A stack of three layers of electrons and holes

Fermions with the Coulomb interaction fill parallel planes, each with density 1/(πr_s²) and a neutralizing background in that plane, with no tunnelling. In Hartree units, we bound the ground-state energy per particle, ε, for d = 20, 40 and 80.

Layer | Height z | Charge | r_s | Flavours | Principal masses
1 | 0 | −1 | 40 | 4 | 0.5
2 | d | 1 | 60 | 2 | 0.5, 2.5
3 | 2d | −1 | 30 | 2 | 5

Bounds on ε are rounded outwards (lower ones down, upper ones up). Gaps and the trial's gain come from the printed numbers.

A layer with ν flavours has kinetic energy at least t = 1/(ν m r_s²), and its Fermi sea has the exchange energy −8/(3π√ν r_s), with m the masses' geometric mean and exchange reduced by the ellipse. From above, each layer is independently a sea, a polarized sea or a crystal (a polarized determinant of Gaussians on a triangular lattice). Let x be its share of the particles.

Layer | Share x | t | Exchange | Best state | Kinetic | Potential
1 | 9/29 | 0.000312 | −0.0106 | crystal | 0.00296 | −0.02532
2 | 4/29 | 0.000124 | −0.00961 | crystal | 0.00109 | −0.01735
3 | 16/29 | 0.000111 | −0.0200 | crystal | 0.00117 | −0.03555
So Σxt = 0.00018 and ε ≤ −0.0281.

From below (Onsager, Lieb–Narnhofer), smear each charge of layer i, and its background, over a ball of radius Rᵢ, and let zᵢⱼ be the layers' distances. By Newton's theorem that can only lower repulsion, and leaves attraction alone if Rᵢ + Rⱼ ≤ zᵢⱼ. The smeared energy is positive, once the self-energies 3x/(5R) are added. A sheet's potential is −2πn|z|, so unsmearing the backgrounds costs xᵢ⟨|zᵢⱼ + h − h′| − zᵢⱼ⟩/r_s,j² for each ordered pair of layers, h and h′ being heights in their balls. Within a layer that's 18xR/(35r_s²). For hollow shells 3/5 and 18/35 become 1/2 and 2/3.

d = 20 | 1 | 2 | 3
R | 14 | 6 | 14
R/r_s | 0.35 | 0.10 | 0.47
self-energy | 0.01330 | 0.01379 | 0.02365
own background | 0.00140 | 0.00012 | 0.00441
Opposite charges about touch for 1–2 (14 + 6 ≤ 20) and 2–3 (6 + 14 ≤ 20). No two layers' balls overlap. So ε ≥ 0.00018 − 0.05074 − 0.00593, which certifies −0.0565.

d = 40 | 1 | 2 | 3
R | 25.6 | 14.4 | 25.6
R/r_s | 0.64 | 0.24 | 0.85
self-energy | 0.00727 | 0.00575 | 0.01293
own background | 0.00255 | 0.00028 | 0.00807
Opposite charges about touch for 1–2 (25.6 + 14.4 ≤ 40) and 2–3 (14.4 + 25.6 ≤ 40). No two layers' balls overlap. So ε ≥ 0.00018 − 0.02595 − 0.01090, which certifies −0.0367.

d = 80 | 1 | 2 | 3
R | 38 | 42 | 32
R/r_s | 0.95 | 0.70 | 1.1
self-energy | 0.00490 | 0.00197 | 0.01034
own background | 0.00379 | 0.00083 | 0.01009
Opposite charges about touch for 1–2 (38 + 42 ≤ 80). No two layers' balls overlap. So ε ≥ 0.00018 − 0.01721 − 0.01471, which certifies −0.0318.

ε ≥ | d = 20 | d = 40 | d = 80
equal shells | −0.0555 (R = 10) | −0.0361 (R = 20) | −0.0334 (R = 30)
unequal shells | −0.0498 | −0.0355 | −0.0327
unequal balls | −0.0565 | −0.0367 | −0.0318
best gap/0.0283, the trial's gain over Σxt | 77% | 26% | 13%